Ground state of 4 logarithmic charges on the half-line x > −6 beside 2 fixed charges

4 classical unit charges move on the half-line x > −6, with the pair energy −ln|x − x′|. Each also has the energy U(x) = (1/2)x − (1/2) ln|x + 6| − 5 ln|x|, from a uniform field, a charge 1/2 fixed at −6 and a charge 5 fixed at 0. Find the lowest energy E₀, and how many charges lie on each side of 0.

Bounds, including the cost of any other n, are rounded outwards (lower ones down, upper ones up). Gaps come from the printed bounds.

With the order fixed, and the number n of charges left of 0, every term is convex, so the energy lies above its tangent plane and a stationary point is that sector's minimum. Following Stieltjes, let y = Π(x − x_i). The force on x_i from the other mobile charges is y″/(2y′), and must equal U′ = 1/2 − (1/2)/(x + 6) − 5/x. So (x² + 6x)y″ + (−x² + 5x + 60)y′ vanishes at all 4 zeros of y, and is a multiple of y. The leading power fixes the factor as −4x + λ, with λ still free.

Moving −4xy to the left leaves a tridiagonal eigenvalue problem for λ:
1 ↦ 4x
x ↦ 3x² + 5x + 60
x² ↦ 2x³ + 12x² + 132x
x³ ↦ x⁴ + 21x³ + 216x²
x⁴ ↦ 32x⁴ + 312x³
The leading minors of λ minus this matrix, by the three-term recursion, are
λ
λ² − 5λ − 240
λ³ − 17λ² − 576λ + 2880
λ⁴ − 38λ³ − 651λ² + 17136λ + 43200
λ⁵ − 70λ⁴ + 253λ³ + 43272λ² − 325440λ − 2280960

The last has 5 real roots. Each gives a y with a different n, as isolating its zeros in interval arithmetic shows, so every sector is covered. Σx and E use the unrounded zeros.
λ | Σx | zeros | n | E, at least
−22.637 | 54.637 | 5.855, 10.109, 15.546, 23.127 | 0 | −41.2095
−4.491 | 36.491 | −5.676, 7.772, 13.373, 21.022 | 1 | −47.9325
13.592 | 18.408 | −5.809, −4.938, 10.616, 18.538 | 2 | −50.019942
32.084 | −0.084 | −5.864, −5.276, −4.16, 15.217 | 3 | −47.7587
51.452 | −19.452 | −5.896, −5.452, −4.648, −3.456 | 4 | −41.0955
Each sector attains its E, so −50.019942 ≤ E₀ ≤ −50.019941, with n = 2. Any other n costs at least 2.0 more. For n = 2, y ≈ x⁴ − 18.41x³ − 87.82x² + 1279x + 5645.

Cluster bounds, for comparison. Averaging over all subsets of m charges, E is 12/(m(m − 1)) times the mean energy of a subset in the weaker field tU, with t = (m − 1)/3. The same equation gives a subset's minimum. The last column is the gap per pair, relative to the unit coupling.
m | t | best positions | minimum | factor | lower bound | gap
2 | 1/3 | −5.672, 15.075 | −9.20176 | 6 | −55.211 | 87%
3 | 2/3 | −5.675, 9.506, 19.058 | −25.28637 | 2 | −50.573 | 9.2%